Ground-state bootstrap of a chain of double wells

On the whole of ℝ⁴, with ħ = 1, H = ½(p_x² + p_y² + p_z² + p_w²) + V and
  V = −0.5(x² + y² + z² + w²) + 0.5(x⁴ + y⁴ + z⁴ + w⁴) + 0.5[(x − y)² + (y − z)² + (z − w)²].
Bound the ground energy E₀ on both sides.

Bounds, including derived ones, are rounded outwards (lower ones down, upper ones up). Widths, growth factors and percentages come from the printed numbers, and keep two significant digits.

Expanded, V = 0.5x⁴ + 0.5y⁴ + 0.5z⁴ + 0.5w⁴ − xy + 0.5y² − yz + 0.5z² − zw. The ground state is invariant under (x, y, z, w) → (−x, −y, −z, −w) and (x, y, z, w) → (w, z, y, x). The partial derivatives of V are
  V_x = 2x³ − y
  V_y = 2y³ − x + y − z
  V_z = 2z³ − y + z − w
  V_w = 2w³ − z
Stationarity, ⟨[H, O]⟩ = 0, gives
  O = xp_x: ⟨p_x²⟩ = 2⟨x⁴⟩ − ⟨xy⟩
  O = yp_y: ⟨p_y²⟩ = 2⟨y⁴⟩ − ⟨xy⟩ + ⟨y²⟩ − ⟨yz⟩
  O = xp_y − yp_x: −2⟨x³y⟩ + 2⟨xy³⟩ − ⟨x²⟩ + ⟨xy⟩ − ⟨xz⟩ + ⟨y²⟩ = 0
  O = xp_z − zp_x: −2⟨x³z⟩ + 2⟨xz³⟩ − ⟨xy⟩ + ⟨xz⟩ − ⟨xw⟩ + ⟨yz⟩ = 0
  O = yp_w − wp_y: −2⟨y³w⟩ + 2⟨yw³⟩ + ⟨xw⟩ − ⟨yz⟩ − ⟨yw⟩ + ⟨zw⟩ = 0
  O = zp_w − wp_z: −2⟨z³w⟩ + 2⟨zw³⟩ + ⟨yw⟩ − ⟨z²⟩ − ⟨zw⟩ + ⟨w²⟩ = 0
So E₀ = ⟨ε⟩, with ε = 1.5x⁴ + 1.5y⁴ + 1.5z⁴ + 1.5w⁴ − 2xy + y² − 2yz + z² − 2zw.

Every state has ⟨O†O⟩ ≥ 0, and the ground state also has ⟨O†[H, O]⟩ ≥ 0, as O cannot lower its energy. For O = ∂_x + W, with a polynomial W, these are ⟨P⟩ ≥ 0 and ⟨N⟩ ≥ 0, where
  P = xV_x + W² − W_x, N = ½V_xx − 2WV_x + 0.5|∇W|², and likewise in the other variables.

From below:
  O = ∂_x + x − 0.4y − 0.1z: P₁ = 2x⁴ + x² − 1.8xy − 0.2xz + 0.16y² + 0.08yz + 0.01z² − 1
  O = ∂_y − 0.4x + 1.3y − 0.4z − 0.1w: P₂ = 2y⁴ + 0.16x² − 2.04xy + 0.32xz + 0.08xw + 2.69y² − 2.04yz − 0.26yw + 0.16z² + 0.08zw + 0.01w² − 1.3
  O = ∂_z − 0.1x − 0.4y + 1.3z − 0.4w: P₃ = 2z⁴ + 0.01x² + 0.08xy − 0.26xz + 0.08xw + 0.16y² − 2.04yz + 0.32yw + 2.69z² − 2.04zw + 0.16w² − 1.3
  O = ∂_w − 0.1y − 0.4z + w: P₄ = 2w⁴ + 0.01y² + 0.08yz − 0.2yw + 0.16z² − 1.8zw + w² − 1
  ε − 0.5P₁ − 0.5P₂ − 0.5P₃ − 0.5P₄ = 0.5x⁴ + 0.5y⁴ + 0.5z⁴ + 0.5w⁴ − 0.585x² − 0.12xy + 0.07xz − 0.08xw − 0.51y² − 0.04yz + 0.07yw − 0.51z² − 0.12zw − 0.585w² + 2.3
This is 1.53 plus a sum of squares, whose exact Gram matrix has size 11.
Hence E₀ ≥ 1.53.

From above:
  O = ∂_x + 2.3x − 0.1y: N₅ = −9.2x⁴ + 0.4x³y + 3x² + 4.6xy − 0.2y² + 2.65
  O = ∂_y − 0.1x + 2.3y: N₆ = 0.4xy³ − 9.2y⁴ − 0.2x² + 4.8xy − 0.2xz − 1.6y² + 4.6yz + 3.15
  O = ∂_z + 2.3z − 0.1w: N₇ = −9.2z⁴ + 0.4z³w + 4.6yz − 0.2yw − 1.6z² + 4.8zw − 0.2w² + 3.15
  O = ∂_w − 0.1z + 2.3w: N₈ = 0.4zw³ − 9.2w⁴ − 0.2z² + 4.6zw + 3w² + 2.65
  −ε − 0.2N₅ − 0.23N₆ − 0.23N₇ − 0.2N₈ = 0.34x⁴ − 0.08x³y − 0.092xy³ + 0.616y⁴ + 0.616z⁴ − 0.092z³w − 0.08zw³ + 0.34w⁴ − 0.554x² − 0.024xy + 0.046xz − 0.592y² − 0.116yz + 0.046yw − 0.592z² − 0.024zw − 0.554w² − 2.509
This is −3.5 plus a sum of squares, whose exact Gram matrix has size 10.
Hence E₀ ≤ 3.5.

Give weight 1 to x, y, z and w and weight 2 to each momentum. Both conditions, for all O up to a total weight, and stationarity, for products of two such O, form a semidefinite program in the moments. Its least and greatest ⟨H⟩ bound E₀, and its duals are checked exactly. The width between the bounds is relative to the zero-point energy, E₀ − min V ≈ 2.84.

constraints | free moments | lower | upper | width | seconds
⟨V⟩ with position moments only | 25 | −0.5001 | none | — | 0.04
weight 2, without ⟨O†[H, O]⟩ ≥ 0 | 23 | 1.64 | none | — | 0.06
weight 2 (19 operators) | 23 | 1.64 | 3.29 | 0.58 | 0.08
weight 3 (55 operators) | 79 | 2.3324 | 2.423 | 0.032 | 0.6
weight 4 (140 operators) | 209 | 2.339528 | 2.3410 | 5.2×10⁻⁴ | 13

Trial states give E₀ ≤ 2.46 (Hartree product) and E₀ ≤ 2.339574 (15 oscillator states a variable). The bootstrap's upper bound passes the first at weight 3.

With constraints left out at weight 3, each bound's distance from the opposite end of the best interval, [2.339528, 2.339574], grows by the factor in brackets:

restriction | lower | upper
no O above weight 2 mixes variables | 2.325 (×2.0) | 2.47 (×1.6)
⟨O†O⟩ only without momenta | 0.80 (×210) | 3.13 (×9.5)
⟨O†O⟩ only to weight 2 | 1.64 (×98) | 3.29 (×11)
no O of weight 3 acts on x or w | 1.96 (×53) | 2.89 (×6.6)
no O of weight 3 acts on y or z | 2.04 (×42) | 2.83 (×5.9)

The same constraints bound other means. The further columns are uncertified.

mean of | certified at weight 3 | a loose optimum at weight 2, without ⟨O†[H, O]⟩ ≥ 0 | Hartree product state
x² | [0.364, 0.403] | 0.62 | 0.36
y² | [0.328, 0.358] | 0.55 | 0.31
xy | [0.072, 0.106] | 0.27 | 0 within 10⁻⁴
yw | [0.013, 0.051] | 0.16 | 0 within 10⁻⁴
x⁴ | [0.391, 0.424] | 0.39 | 0.35
p_x² | [0.704, 0.745] | 0.51 | 0.71

The variance of x is at least 0.364, so the dipole sum rule makes its polarizability at least 4 × 0.364² ≥ 0.529. A Gaussian with variances 0.35, 0.3, 0.3 and 0.35 gives E₀ ≤ 2.486, above the best upper bound by 5.2% of the zero-point energy. The harmonic approximation min V + ½Σω, with min V ≈ −0.5 and ω ≈ 1.41, 1.61, 2, 2.33, gives 3.175, which is provably too high.